The saturation field of the spin-½ Heisenberg cross-coupled ladder

Each cell n ∈ ℤ has spins aₙ and bₙ of length ½ (ħ = 1), and

H = H₀ − h Sᶻ_total, with H₀ = Σₙ [aₙ·aₙ₊₁ + bₙ·bₙ₊₁ + aₙ·bₙ + aₙ·bₙ₊₁ + bₙ·aₙ₊₁].

Bracket h_sat, the least h at which the polarized state is a ground state.

Upper bounds are rounded up, after adding a tiny safety margin.

The polarized state has ⟨H₀⟩ = 1.25 per cell. A magnon (one spin lowered by a step) of momentum k costs an eigenvalue of h + T, where the Hermitian matrix T has

T_aa = −2.5 + cos k, T_bb = −2.5 + cos k, T_ab = 0.5 + cos k.

With u = cos k, det(h + T) = (h − 3)(h + 2u − 2). This is h(h − 3) at k = 0 and (h − 4)(h − 3) at k = π. Over all k, the largest root in h occurs at k = π. Below it a magnon lowers the energy, so h_sat ≥ h₁ = 4, where det(h + T) = 2(u + 1).

For each spin let ν = ½ − Sᶻ and β = S⁺. Then, summing the quadratic form over sites, H = const + β†(h + T)β + V, with

V = Σₙ [ν(aₙ)ν(aₙ₊₁) + ν(bₙ)ν(bₙ₊₁) + ν(aₙ)ν(bₙ) + ν(aₙ)ν(bₙ₊₁) + ν(bₙ)ν(aₙ₊₁)].

Every part is nonnegative at h₁, so h_sat = h₁ exactly.

For comparison, H is the sum of the translates of

K = a₁·a₂ + b₁·b₂ + (1/2) (a₁·b₁ + a₂·b₂) + a₁·b₂ + b₁·a₂ − h[(1/2) (aᶻ₁ + aᶻ₂ + bᶻ₁ + bᶻ₂)],

whose polarized state lies below all its states with 1, 2, 3 and 4 magnons beyond h ≈ 4.00000, 3.000, 1.333 and 0.000, so h_sat ≤ 4.00001.

With coupling g on bₙ·aₙ₊₁, the cluster a₁…b₃ confirms each h₁ as h_sat to 0.00001:

g | h₁ | reached at
−1 | (3 + √10)/2 ≈ 3.0811 | k ≈ 0.790π
0.25 | 3.25 | k = π
0.5 | 3.5 | k = π
1.5 | 4.5 | k = π
2 | 5 | k = π
3 | 6 | k = π